Sharing out the kinetic energy in H₇⁶⁺ as a heptagon

Nuclei 1–7, each of charge 1, are fixed in order around a regular heptagon of side 2 about the origin of the xy plane, with 1 on the x axis. An electron in ℝ³, at distances r₁, …, r₇ from them, has H = −½Δ − 1/r₁ − … − 1/r₇ in atomic units. How well do fragments of fewer than 7 nuclei bound its ground energy E from below?

Bounds are rounded outwards (lower ones down, upper ones up). Gaps, and the percentages of them closed, come from the printed bounds.

The point group D₇h makes all 7 sites equivalent. The distances are
site | to 1 | to 2 | to 3 | to 4 | to 5 | to 6 | to 7
1 | 0 | 2 | 3.60 | 4.49 | 4.49 | 3.60 | 2

If H is an average of Hamiltonians with charges on fewer sites, E is at least the average of their ground energies, since H's ground state is a trial state for each of these fragments. If each fragment's weight is shared among its images under D₇h, it's enough to match the total charge 7 on {1–7}. Single atoms do best with charge 7 each, which gives E ≥ −24.5. For more sites, a search with linear programs picks weights, and charges in steps of 0.5. Pairs are certified in spheroidal coordinates, larger fragments by Birman–Schwinger.

With nearest-neighbour pairs:
−½Δ − 3.5/r₁ − 3.5/r₂ (sites 2 apart) ≥ −7.95, weight 1
Its images average to H, so E ≥ −7.95.

With all pairs:
−½Δ − 3.5/r₁ − 3.5/r₄ (sites 4.49 apart) ≥ −6.91, weight 1
Its images average to H, so E ≥ −6.91.

With triples:
−½Δ − 2/r₁ − 2/r₃ − 2/r₅ (sites 3.60, 4.49, 3.60 apart) ≥ −3.15, weight 1/3
−½Δ − 2.5/r₁ − 2.5/r₃ − 2.5/r₅ ≥ −4.57, weight 2/3
The charges add up: (1/3)(6) + (2/3)(7.5) = 7 on {1–7}. So E ≥ −(1/3)(3.15) − (2/3)(4.57) ≥ −4.10.

With quadruples:
−½Δ − 1.5/r₁ − 1.5/r₂ − 1.5/r₄ − 1.5/r₅ (sites 2, 4.49, 4.49, 3.60, 4.49, 2 apart) ≥ −2.81, weight 1/2
−½Δ − 2/r₁ − 2/r₂ − 2/r₄ − 2/r₅ ≥ −4.19, weight 1/2
The charges add up: (1/2)(6) + (1/2)(8) = 7 on {1–7}. So E ≥ −(1/2)(2.81) − (1/2)(4.19) ≥ −3.50.

With quintuples:
−½Δ − 1.5/r₁ − 1/r₂ − 1.5/r₃ − 1.5/r₅ − 1.5/r₆ (sites 2 or more apart) ≥ −3.07, weight 1
Its images average to H, so E ≥ −3.07.

With sextuples:
−½Δ − 1/r₁ − 1/r₂ − 1/r₃ − 1/r₄ − 1/r₅ − 1/r₆ (sites 2 or more apart) ≥ −2.49, weight 2/3
−½Δ − 1.5/r₁ − 1.5/r₂ − 1.5/r₃ − 1.5/r₄ − 1.5/r₅ − 1.5/r₆ ≥ −4.09, weight 1/3
The charges add up: (2/3)(6) + (1/3)(9) = 7 on {1–7}. So E ≥ −(2/3)(2.49) − (1/3)(4.09) ≥ −3.03.

All 7 nuclei together, with 20 Sturmian shells each, give −2.8169 ≤ E ≤ −2.8147 in 1.2 s. Gaps are measured from −2.8147.
fragments | site sets tried | lower | gap/(−E) | previous gap closed | added time
atoms | 1 | −24.5 | 770% | – | –
nearest-neighbour pairs | 1 | −7.95 | 182% | 76% | 50 ms
all pairs | 3 | −6.91 | 145% | 20% | 80 ms
triples | 4 | −4.10 | 46% | 69% | 6.1 s
quadruples | 4 | −3.50 | 24% | 47% | 10 s
quintuples | 3 | −3.07 | 9.1% | 63% | 10 s
sextuples | 1 | −3.03 | 7.6% | 16% | 5.2 s

By weight, the chosen pairs are 4.49 apart, against 3.36 over all 21 pairs. Searching again without one pair and its equivalents takes −6.91 to −7.10 for {1,4}. The pair bound lets each fragment choose its own state, with these uncertified moments:
state | ⟨−½Δ⟩ | ⟨1/r⟩ at 1–7
{1,4}, charges 3.5, 3.5 | 6.12 | 1.86
all 7 | 0.48 | 0.471
On average they pay 6.12 of kinetic energy for 13.0 of attraction, where the real state pays 0.48 for 3.3.

The nuclei repel by at least 6.999, so the −6.91 from all pairs, unlike the atoms' bound, puts this geometry above −0.5, the energy of hydrogen and 6 distant bare nuclei.